Proving Temple's hypothesis for ¹A₁, ³E and ³A₁ in H₅³⁺ (square pyramid, R = 1.25 bohr)

Two electrons move in the continuum around fixed nuclei: H(1) is the apex of a square pyramid with every edge R, and H(2), H(3), H(4) and H(5) go round its base, where R = 1.25. In atomic units Ĥ = h₁ + h₂ + 1/r₁₂, with h = −∇²/2 − 1/r_H(1) − 1/r_H(2) − 1/r_H(3) − 1/r_H(4) − 1/r_H(5). Energies omit the nuclear repulsion, 8·1/1.25 + 2·1/1.768 ≈ 7.531. The point group is C4v, with H(1) at (0, 0, 0.71) and H(2) at (0.88, 0, −0.18) and the others placed by symmetry. In each of the sectors ¹A₁ (totally symmetric), ³E (transforming like x) and ³A₁, the levels are E₀ ≤ E₁ ≤ …, with each multiplet counted once. How much repulsion must a bound on E₁ keep for Temple's inequality to bound E₀?

Bounds are rounded outwards (lower ones and ρ down, upper ones up). Gaps and widths come from the printed numbers, and the gaps are rounded up.

For a normalized ψ of K symmetrized correlated Gaussians, λ = ⟨Ĥ⟩ is an upper bound and r = (Ĥ − λ)ψ is the residual. If λ < ρ ≤ E₁, then (Ĥ − E₀)(Ĥ − ρ) ≥ 0, which gives Temple's E₀ ≥ λ − ‖r‖²/(ρ − λ). Even with half its kinetic energy, h is certified to stay above −4.8. So with T the electrons' kinetic energy and any s > 0, Ĥ + c ≥ (T + s)/2 for c = 9.6 + s/2. Dividing the product by Ĥ + c discounts the residual's short wavelengths, and gives the weighted bound E₀ ≥ λ − μ(ρ + c)/(ρ − λ) for a certified μ ≥ 2⟨r|(T + s)⁻¹|r⟩. Both norms are rounded up far enough to cover the rounding of λ.

The states of h below −0.63 are counted by the eigenvalues above 1 of its Birman–Schwinger kernel. Expanding that in 1425 Sturmians, with a bound on the rest, shows that eigenvalue number 30 is at most 0.941, so there are only 29: 9×a₁ + 7×e + 3×b₁ + 3×b₂. Gaussian orbitals |i⟩ approximate those, and 2×a₁ + b₁ + b₂ + e more, marked °, allow for correlation. Bounds on their residuals prove h ≥ Σ eᵢ|i⟩⟨i| − 0.63(1 − P), where P projects on all 35. These are the main ones used below, with their radius about the centre of charge, their mean inverse distance from each kind of centre (which shows where they sit) and their e:

orbital | √⟨r²⟩ | ⟨1/r_H(1)⟩ | ⟨1/r_H(2)⟩ | e
1a₁ | 1.01 | 1.16 | 1.00 | −3.967
1e | 1.42 | 0.74 | 0.88 | −2.587
2a₁ | 1.49 | 1.09 | 0.71 | −2.353
3a₁ | 2.36 | 0.58 | 0.53 | −1.675
4a₁ | 2.4 | 0.56 | 0.51 | −1.346
2e | 2.4 | 0.53 | 0.49 | −1.319
3e | 3.2 | 0.39 | 0.43 | −1.197
5a₁ | 3.3 | 0.48 | 0.38 | −1.137
6a₁ | 4.4 | 0.33 | 0.31 | −0.906
6e | 4.7 | 0.30 | 0.28 | −0.749
10a₁° | 2.9 | 0.76 | 0.66 | −0.425
8e° | 2.9 | 0.75 | 0.64 | −0.248

Without repulsion a configuration has its bare energy, the sum of its e. A state with an electron outside P is only known to lie above −3.967 − 0.63 = −4.597, a ceiling on every bound from these orbitals. Bazley's projection restores part of the repulsion: by Cauchy–Schwarz, 1/r₁₂ is at least the operator that is (Q r₁₂ Q)⁻¹ on a set Q of configurations and 0 elsewhere, so that replacement lowers every level. A bound is set either by an eigenvalue of the matrix inside Q or by something left outside. Q starts from the lowest two configurations. Each later step adds the lowest one outside if that holds the bound down, and otherwise the one that gains most at that step. The first few give a certificate: with their bare energies D on a diagonal and a rounded matrix M ≥ Q r₁₂ Q, completing squares in D + M⁻¹ − x leaves as many negative ones as there are eigenvalues below x. That is done with the exact M⁻¹ and shown rounded, without terms under 0.0005, and rounding M and x can leave it a little below the table's row for the same configurations. The conclusions use each table's last row, and not these short certificates. Each table also shows how far below λ the two bounds on E₀ fall with that ρ, rounded up.

¹A₁ has 11·12/2 (a₁⊗a₁) + 8·9/2 (e⊗e) + 4·5/2 (b₁⊗b₁) + 4·5/2 (b₂⊗b₂) = 122 configurations. With K = 128 (46 s), λ = −7.0254512, ‖r‖² = 0.0241, s = 2, c = 10.6 and μ = 4.31×10⁻⁶.

added to Q | its bare energy | ρ set by | ρ | ρ − λ | Temple gap | weighted gap
nothing |  | 1a₁ 2a₁ | −6.320 | 0.7054512 | 0.0342 | 0.0000262
(1a₁)² | −3.967 − 3.967 = −7.934 | 1a₁ 2a₁ | −6.320 | 0.7054512 | 0.0342 | 0.0000262
1a₁ 2a₁ | −3.967 − 2.353 = −6.320 | 1a₁ 3a₁ | −5.642 | 1.3834512 | 0.0175 | 0.0000155
1a₁ 3a₁ | −3.967 − 1.675 = −5.642 | Q's matrix | −5.642 | 1.3834512 | 0.0175 | 0.0000155
1a₁ 5a₁ | −3.967 − 1.137 = −5.104 | Q's matrix | −5.626 | 1.3994512 | 0.0173 | 0.0000154
1e 2e | −2.587 − 1.319 = −3.906 | Q's matrix | −5.616 | 1.4094512 | 0.0171 | 0.0000153
2a₁ 4a₁ | −2.353 − 1.346 = −3.699 | Q's matrix | −5.609 | 1.4164512 | 0.0171 | 0.0000152
all 122 |  | Q's matrix | −5.579 | 1.4464512 | 0.0167 | 0.0000150

Dropping the repulsion already gives ρ > λ. For the first three, with x = −5.643:

rows of M | rows of M⁻¹, to four decimals | diagonal of D + M⁻¹ − x
1.306  −0.047  −0.342 | 0.7969  0.0236  0.1160 | −1.4941
−0.047  1.477  0.022 | 0.0236  0.6778  −0.0029 | 0.0008
−0.342  0.022  2.346 | 0.1160  −0.0029  0.4432 | 0.4442

The quadratic form is about −1.494(v₁ − 0.016v₂ − 0.078v₃)² + 0.453(v₃ − 0.002v₂)² + 0.0012v₂². Outside Q nothing is below 1a₁ 4a₁ at −5.313, so E₁ ≥ −5.643, against the table's −5.642.

³E has 11·8 (a₁⊗e) + 8·4 (e⊗b₁) + 8·4 (e⊗b₂) = 152 configurations. With K = 256 (110 s), λ = −5.9481495, ‖r‖² = 0.0157, s = 2, c = 10.6 and μ = 3.58×10⁻⁶.

added to Q | its bare energy | ρ set by | ρ | ρ − λ | Temple gap | weighted gap
nothing |  | 1a₁ 2e | −5.286 | 0.6621495 | 0.0238 | 0.0000288
1a₁ 1e | −3.967 − 2.587 = −6.554 | 1a₁ 2e | −5.286 | 0.6621495 | 0.0238 | 0.0000288
1a₁ 2e | −3.967 − 1.319 = −5.286 | 1a₁ 3e | −5.164 | 0.7841495 | 0.0201 | 0.0000249
1a₁ 3e | −3.967 − 1.197 = −5.164 | 1e 2a₁ | −4.940 | 1.0081495 | 0.0156 | 0.0000201
1e 2a₁ | −2.587 − 2.353 = −4.940 | Q's matrix | −4.878 | 1.0701495 | 0.0147 | 0.0000192
1a₁ 6e | −3.967 − 0.749 = −4.716 | Q's matrix | −4.872 | 1.0761495 | 0.0146 | 0.0000191
1a₁ 8e° | −3.967 − 0.248 = −4.215 | Q's matrix | −4.865 | 1.0831495 | 0.0145 | 0.0000190
all 152 |  | Q's matrix | −4.856 | 1.0921495 | 0.0144 | 0.0000189

Dropping the repulsion already gives ρ > λ. For the first three, with x = −4.879:

rows of M | rows of M⁻¹, to four decimals | diagonal of D + M⁻¹ − x
1.829  −0.027  −0.305 | 0.5558  0.0052  0.0541 | −1.1192
−0.027  2.449  0.044 | 0.0052  0.4085  −0.0052 | 0.0015
−0.305  0.044  3.129 | 0.0541  −0.0052  0.3249 | 0.0399

The quadratic form is about −1.119(v₁ − 0.005v₂ − 0.048v₃)² + 0.0426(v₃ − 0.117v₂)² + 0.0009v₂². Outside Q nothing is below 1e 2a₁ at −4.940, so E₁ ≥ −4.94.

³A₁ has 11·10/2 (a₁⊗a₁) + 8·7/2 (e⊗e) + 4·3/2 (b₁⊗b₁) + 4·3/2 (b₂⊗b₂) = 95 configurations. With K = 128 (46 s), λ = −5.716659, ‖r‖² = 0.0459, s = 2, c = 10.6 and μ = 5.53×10⁻⁵.

added to Q | its bare energy | ρ set by | ρ | ρ − λ | Temple gap | weighted gap
nothing |  | 1a₁ 3a₁ | −5.642 | 0.074659 | 0.615 | 0.003673
1a₁ 2a₁ | −3.967 − 2.353 = −6.320 | 1a₁ 3a₁ | −5.642 | 0.074659 | 0.615 | 0.003673
1a₁ 3a₁ | −3.967 − 1.675 = −5.642 | 1a₁ 4a₁ | −5.313 | 0.403659 | 0.114 | 0.000725
1a₁ 4a₁ | −3.967 − 1.346 = −5.313 | Q's matrix | −5.228 | 0.488659 | 0.0940 | 0.000608
1a₁ 6a₁ | −3.967 − 0.906 = −4.873 | Q's matrix | −5.219 | 0.497659 | 0.0923 | 0.000598
1a₁ 10a₁° | −3.967 − 0.425 = −4.392 | Q's matrix | −5.210 | 0.506659 | 0.0906 | 0.000589
1e 3e | −2.587 − 1.197 = −3.784 | Q's matrix | −5.204 | 0.512659 | 0.0896 | 0.000583
all 95 |  | Q's matrix | −5.200 | 0.516659 | 0.0889 | 0.000578

Dropping the repulsion already gives ρ > λ. For the first three, with x = −5.229:

rows of M | rows of M⁻¹, to four decimals | diagonal of D + M⁻¹ − x
1.838  −0.010  −0.096 | 0.5452  0.0017  0.0216 | −0.5458
−0.010  2.414  0.058 | 0.0017  0.4145  −0.0099 | 0.0015
−0.096  0.058  2.417 | 0.0216  −0.0099  0.4148 | 0.3308

The quadratic form is about −0.546(v₁ − 0.003v₂ − 0.040v₃)² + 0.332(v₃ − 0.030v₂)² + 0.0012v₂². Outside Q nothing is below 1a₁ 5a₁ at −5.104, so E₁ ≥ −5.229, against the table's −5.228.

Below, E₀ is enclosed by λ and the smallest gap. Separate Ritz calculations bound E₁ from above. The width of E₀'s enclosure is given relative to the ionization energy (the ion's ground energy, from a separate trial function, less this level's upper bound: −3.967 + 7.025 = 3.058 for ¹A₁, −3.967 + 5.948 = 1.981 for ³E, −3.967 + 5.716 = 1.749 for ³A₁).

sector | leading configurations of E₀ → E₁ (uncertified) | E₀ | width | E₁ | E₁ − E₀
¹A₁ | (1a₁)² (97%) → 1a₁ 2a₁ (93%) | [−7.0254662, −7.0254512] | 0.00049% | [−5.579, −5.511] | [1.446, 1.515]
³E | 1a₁ 1e (99%) → 1a₁ 2e (92%) | [−5.9481684, −5.9481495] | 0.00095% | [−4.856, −4.840] | [1.092, 1.109]
³A₁ | 1a₁ 2a₁ (98%) → 1a₁ 3a₁ (97%) | [−5.717237, −5.716659] | 0.033% | [−5.2, −5.186] | [0.516, 0.532]

The second Ritz value of ψ's Gaussians, −5.487 in ¹A₁, −4.801 in ³E and −5.183 in ³A₁, is above E₁ and would be a false ρ. The lowest triplet is ³E, as the same methods give ³A₁ ≥ −5.717237, ³B₁ ≥ −4.999, ³B₂ ≥ −4.886 and at least −4.609 in every other sector.